42 particles with the inverse-cube repulsion 1/r³ in a periodic 2D cell

42 identical classical particles lie in a periodic cell of area 42, which is a √3 : 2 rectangle. They and their images interact by v(r) = 1/r³. Enclose e₀, the least value of the energy per particle e.

Bounds, including those on the frustration, are rounded outwards (lower ones down, upper ones up). Gaps come from the printed bounds.

The edges are 6.031, 6.964, and the wave exp(2πik·x) with indices (n₁ n₂) has k² = q/145.492, where q = 4n₁² + 3n₂². Take Ewald's split v = s + w with s = ∫ exp(−τr²) τ^(1/2) dτ/Γ(3/2) over τ > π, and let a hat denote the Fourier transform. Then e = b + ½ Σ s(r) + ½ Σ m ŵ(k). The first sum is over a particle's partners and images, averaged over particles, and the second over k ≠ 0, with m = |Σ exp(2πik·x)|²/1764. The constant is b = [ŵ(0) − w(0)]/2 = 4.18879. Both sums are nonnegative, so e₀ ≥ 4.188.

A Bravais lattice fits if its reciprocal basis has integer indices with determinant ±42. The best found are:
basis | q | first three r (partners) | ½ Σ s | ½ Σ m ŵ | e, at most
(0 7) (6 3) | 147, 171 | 1.005 (2), 1.084 (2), 1.149 (2) | 0.1686 | 0.1093 | 4.4667
(6 0) (3 7) | 144, 183 | 0.995 (2), 1.122 (4), 1.799 (4) | 0.1712 | 0.1106 | 4.4706
(3 −6) (4 6) | 144, 172 | 0.995 (2), 1.087 (2), 1.161 (2) | 0.1732 | 0.1117 | 4.4737
(6 0) (2 7) | 144, 163 | 0.995 (2), 1.058 (2), 1.204 (2) | 0.1787 | 0.1146 | 4.4821
None of 304 numerical descents beats the first.

Following Delsarte and Yudin, move a function g(x) = Σ g_k cos(2πk·x)/42 from the first sum to the second. Both stay nonnegative if g lies below s summed over images and g_k ≥ −ŵ(k), and the bound rises by [g₀ − g(0)]/2. Linear programs find g, and Taylor bounds on boxes prove the inequality. Gaps are relative to the 0.278 between b and the upper bound. Unused waves have g_k = 0, so their ½ Σ m ŵ is dropped, which is listed for the best trial on the same scale. The relaxed (dual) optimum can give an unused wave an impossible m ≤ −0.002, and the first with k² < 5.5 is named.
q up to | waves | lower bound | gap | dropped | violated | seconds
48 | 46 | 4.219 | 89% | 39% | m(1 4) = −0.44 | 0.1
91 | 86 | 4.314 | 55% | 39% | m(5 0) = −0.072 | 0.2
163 | 150 | 4.356 | 40% | 18% | m(5 6) = −0.12 | 0.6
324 | 290 | 4.4468 | 7.2% | under 0.1% | m(9 1) = −0.11 | 0.4
487 | 438 | 4.4506 | 5.8% | under 0.1% | m(4 12) = −0.028 | 0.99
732 | 668 | 4.4507 | 5.8% | under 0.1% | m(9 12) = −0.0038 | 1.6
So 4.4507 ≤ e₀ ≤ 4.4667.

Some waves of the best certificate, with m averaged over those related by symmetry (uncertified; 0 means zero within the solvers' tolerance):
indices | number | q | k | ŵ | ŵ + g_k | m, relaxed | m, trial
(0 1) | 2 | 3 | 0.144 | 7.70 | 8.47 | 0 | 0
(1 0) | 2 | 4 | 0.166 | 7.09 | 7.83 | 0 | 0
(1 1) | 4 | 7 | 0.219 | 5.76 | 6.43 | 0 | 0
(5 3) | 4 | 127 | 0.934 | 0.102 | 0.0298 | 0 | 0
(4 5) | 4 | 139 | 0.977 | 0.0736 | 0.011 | 0 | 0
(3 6) | 4 | 144 | 0.995 | 0.0644 | 0.0061 | 0 | 0
(6 0) | 2 | 144 | 0.995 | 0.0644 | 0 | 0.036 | 0
(0 7) | 2 | 147 | 1.005 | 0.0594 | 0.0017 | 0 | 1
(6 1) | 4 | 147 | 1.005 | 0.0594 | 0 | 0.021 | 0
(5 4) | 4 | 148 | 1.009 | 0.0578 | 0.0036 | 0 | 0
(1 7) | 4 | 151 | 1.019 | 0.0534 | 0 | 0.14 | 0
(6 2) | 4 | 156 | 1.035 | 0.0468 | 0 | 0.19 | 0
(2 7) | 4 | 163 | 1.058 | 0.0389 | 0 | 0.20 | 0
(6 3) | 4 | 171 | 1.084 | 0.0315 | 0 | 0.25 | 0.50
(4 6) | 4 | 172 | 1.087 | 0.0307 | 0 | 0.19 | 0
(5 5) | 4 | 175 | 1.097 | 0.0284 | 0 | 0.27 | 0
(3 7) | 4 | 183 | 1.122 | 0.0231 | 0 | 0.062 | 0
(0 8) | 2 | 192 | 1.149 | 0.0183 | 0 | 0.17 | 0
(6 4) | 4 | 192 | 1.149 | 0.0183 | 0.0012 | 0 | 0.50
(1 8) | 4 | 196 | 1.161 | 0.0165 | 0 | 0.031 | 0
Over all waves, and from unrounded values, the trial's ½ Σ (ŵ + g_k) m is 22% of the gap, with 11% from (0 7), and its pairs' s − g is the rest.

The infinite triangular crystal has e = 4.4464. This cell provably frustrates it, by between 0.0043 and 0.021 per particle.